CH₃ torsion in 1,2-pentadiene: the A–E splitting

The CH₃ group of 1,2-pentadiene (SMILES C=C=CCC), with the dihedral C–C–C–C near 120°, turns about its C–C bond. In cm⁻¹, on 2π-periodic functions,

H = −5.66 d²/dφ² + V, V = 1165(1 − cos 3φ)/2 + 7(1 − cos 6φ)/2.

V was fitted to MP2/def2-TZVP energies along a relaxed scan, and F = 5.66 comes from the reduced moment of inertia; the rounded numbers define H.

H mixes the waves exp(imφ) only within a class of m modulo 3. Let E_A and E_E be the lowest levels for m ≡ 0 and m ≡ 1, and bound δ = E_E − E_A. All claims are about this model, not about experiment.

Bounds, including derived ones, are rounded outwards (lower ones down, upper ones up). Widths, ratios and the difference of two Ritz values come from the printed numbers.

With c = cos 3φ, V = 589.5 − 582.5c − 7c² ≥ 0. The positive function exp(bc) has local energy Hψ/ψ = V + 50.94(bc − b²(1 − c²)). At b = 2.3 that is 320.0274 − 465.338c + 262.4726c², least at c = 0.886, so by Barta's inequality both levels are at least 113.77.

In plane waves the diagonal is 5.66m² + 586, and m is coupled to m ± 3 by −291.25 and to m ± 6 by −1.75. For E_E keep the 5 waves m = −5, −2, 1, 4, 7, whose diagonal entries are 727.5, 608.64, 591.66, 676.56, 863.34. The lowest eigenvector of this block is about (0.274, 0.556, 0.630, 0.433, 0.174), and gives E_E ≤ 133.4.

Since V ≥ 0 and E_E ≤ 133.4, on the omitted waves H − E_E is at least the diagonal matrix 5.66m² − 133.4, which is 228.84 at m = −8, 432.6 at m = 10, 551.46 at m = −11 and 823.14 at m = 13, and larger beyond. Eliminating them (a Schur complement) therefore takes at most Σₘ H_am H_mb/(5.66m² − 133.4) from the block, as a matrix in a and b. The corners lose 291.25²/228.84 + 1.75²/551.46 = 370.69 at m = −5 and 291.25²/432.6 + 1.75²/823.14 = 196.09 at m = 7; the off-diagonal entries beside them lose 2.23 and 1.18, and the diagonal loses 0.0134 at m = −2 and 0.00708 at m = 4. With 64.2 subtracted from its diagonal, the lowered block has the positive pivots 292.6, 250.1, 184.2, 145.2, 2.8. So E_E ≥ 64.2.

Keeping more waves of least |m| in each class gives (fewer than 3 do not bound δ, and are left out):

waves | E_A | E_E | δ | width/final δ | time
3 | [−14112, 198] | ≤ 202.5 | no bound | – | 6 ms
5 | [92.6, 131.3] | [64.2, 133.4] | [−68, 41] | 9600000 | 20 ms
7 | [118.8, 120.8] | [118.2, 121.2] | [−2.6, 2.4] | 440000 | 30 ms
9 | [119.750, 119.817] | [119.72, 119.85] | [−0.10, 0.10] | 18000 | 40 ms
11 | [119.7721, 119.7736] | [119.7717, 119.7747] | [−0.0019, 0.0026] | 400 | 60 ms
13 | [119.772517, 119.772536] | [119.772523, 119.772567] | [−1.3×10⁻⁵, 5.0×10⁻⁵] | 5.5 | 80 ms
15 | [119.77252098, 119.77252114] | [119.77253231, 119.77253273] | [1.117×10⁻⁵, 1.175×10⁻⁵] | 0.051 | 100 ms
17 | [119.77252100440, 119.77252100527] | [119.7725323828, 119.7725323855] | [1.13775×10⁻⁵, 1.13811×10⁻⁵] | 0.00032 | 200 ms
19 | [119.77252100450, 119.77252100452] | [119.77253238324, 119.77253238326] | [1.137872×10⁻⁵, 1.137876×10⁻⁵] | 3.5×10⁻⁶ | 200 ms

With 3 waves the omitted floor, 141.5 at |m| = 5, is not above the rounded upper bound 202.5, so E_E has no Schur bound. Barta's bound misses E_A by 6.0, or 530000 times δ, and the Schur bound overtakes it with 7 waves. The two levels' brackets separate with 15 waves. The difference of two Ritz values is no bound: with 13 waves it is 3.1×10⁻⁵. For 1,2-pentadiene the splitting is 341.12 to 341.13 kHz, 2.01×10⁻⁶ of the free rotor's value 5.66 cm⁻¹.

Changing one thing at a time:

change | waves | E_A | δ | lower end/1.137872×10⁻⁵
CD₃ (F = 3.01) | 23 | [88.044, 88.045] | [7.890×10⁻⁹, 7.892×10⁻⁹] | 0.000693
CT₃ (F = 2.12) | 27 | [74.142, 74.143] | [4.686×10⁻¹¹, 4.687×10⁻¹¹] | 4.12×10⁻⁶
cos 6φ term dropped | 19 | [118.52, 118.53] | [1.19669×10⁻⁵, 1.19670×10⁻⁵] | 1.05
coefficient 1165 lowered to 990 | 17 | [110.32, 110.33] | [4.462×10⁻⁵, 4.463×10⁻⁵] | 3.92
coefficient 1165 raised to 1300 | 19 | [126.58, 126.59] | [4.221×10⁻⁶, 4.222×10⁻⁶] | 0.371

Without the term in cos 6φ H is Mathieu's operator with q = 1165/50.94 ≈ 22.8700. The deep-well formula 305.64·√(2/π)·q^(3/4)·exp(−4√q) gives 1.256×10⁻⁵, which is 1.05 times the certified 1.19669×10⁻⁵.

Gaps and ratios use the printed bounds unless stated. Intermediate decimals and uncertified values are each rounded from full precision. The final splitting is the row with 19 waves.